Is there a gap in a chain of 4 species with biased exchange?

Each site of an infinite chain has the states |0⟩, |1⟩, |2⟩, |3⟩, and H = Σhᵢ, where hᵢ acts on 2 consecutive sites as P₁ + P₂ + P₃ + P₄ + P₅ + (1/4)P₆, with orthogonal projectors on
P₁: |01⟩ − 3|10⟩
P₂: |02⟩ − 2|20⟩
P₃: 2|12⟩ − |21⟩
P₄: |13⟩ − 3|31⟩
P₅: |23⟩ − 2|32⟩
P₆: the span of |11⟩, |22⟩, |33⟩
Bound Δ, the infimum of the positive spectrum over all finite defects and domain walls between zero-energy states.

Lower bounds on the levels εₘ are rounded down.

The moves conserve the counts N(1), N(2) and N(3). Up to period 3, the repeating patterns on which no term acts are 0, 03 and 003.

On 3 sites, h₁+h₂ splits the strings on which it acts into connected classes. Those with the lowest nonzero levels are:
002 020 200: [[1,−2,0], [−2,5,−2], [0,−2,4]]/5, eigenvalues 0, 3/5, 7/5
011 101 110 (and 2 more with this spectrum): [[7,−6,0], [−6,20,−6], [0,−6,23]]/20, characteristic polynomial 400x³ − 1000x² + 689x − 107, eigenvalues 0.219, 0.863, 1.42
012 021 102 120 201 210: [[9,−4,−3,0,0,0], [−4,4,0,0,−4,0], [−3,0,11,−4,0,0], [0,0,−4,16,0,−4], [0,−4,0,0,9,−3], [0,0,0,−4,−3,11]]/10, characteristic polynomial x(x − 2)(10x² − 20x + 9)², eigenvalues 0, (10 − √10)/10 (×2), (10 + √10)/10 (×2), 2
022 202 220 (and 4 more with this spectrum): [[9,−8,0], [−8,20,−8], [0,−8,21]]/20, characteristic polynomial 400x³ − 1000x² + 661x − 93, eigenvalues 0.192, 0.804, 1.50
033 (and 1 more with this spectrum): 1/4
111 (and 2 more with this spectrum): 1/2
123 132 213 231 312 321: [[10,−4,−4,0,0,0], [−4,9,0,0,−3,0], [−4,0,3,−3,0,0], [0,0,−3,11,0,−4], [0,−3,0,0,17,−4], [0,0,0,−4,−4,10]]/10, eigenvalues 0, 3/5 (×2), 7/5 (×2), 2
130 301 310: [[1,0,−3], [0,1,−3], [−3,−3,18]]/10, eigenvalues 0, 1/10, 19/10
230 302 320: [[1,0,−2], [0,1,−2], [−2,−2,8]]/5, eigenvalues 0, 1/5, 9/5

Lower bounds. Let εₘ be the least nonzero level of m consecutive terms with open ends. Terms more than 1 apart commute, so their products are ≥ 0, and ‖h‖ ≤ 1. Squaring the block and adding its translates, as Knabe did, then gives Δ ≥ (mεₘ − 1)/(m − 1), which no length below makes positive. A semidefinite program also looks for a γ for which H² − γH splits into positive m-term pieces and positive distant products, so Δ ≥ γ.
m | largest matrix | εₘ ≥ | in the class of | unknowns in the program | γ | seconds
2 | 6 | 1/10 | 130 | 8 | fails (≈ −0.065) | 0.05
3 | 12 | 0.0513 | 1300 | 101 | fails (≈ −0.0029) | 0.1
4 | 30 | 0.0426 | 12300 | – | not run | 0.1
5 | 90 | 0.0209 | 130300 | – | not run | 0.4

Upper bounds. H maps a finite defect in such patterns only to other shapes and positions of it, and any positive level among these is at least Δ (z is the Bloch phase per step, tried at ±1). A search of dozens of defects for low levels gave these examples:
- …000 1 000… only hops, in steps of 1. On it 10H = 10 − 3z − 3z⁻¹. At z = 1 this is 2/5.
- …000 2 000… only hops, in steps of 1. On it 5H = 5 − 2z − 2z⁻¹. At z = 1 this is 1/5.
- …0303 1 0303… and …3030 1 3030… form a closed class, which travels in steps of 2. On it 10H = [[18,−3−3z⁻¹], [−3−3z,2]]. Its rank is 1 at z = 1, with null vector (1, 3), but 2 at z = −1. So a band rises continuously from zero, as about 0.18 times the squared change in wave number.

Hence Δ = 0, and no block of any length could give a positive bound.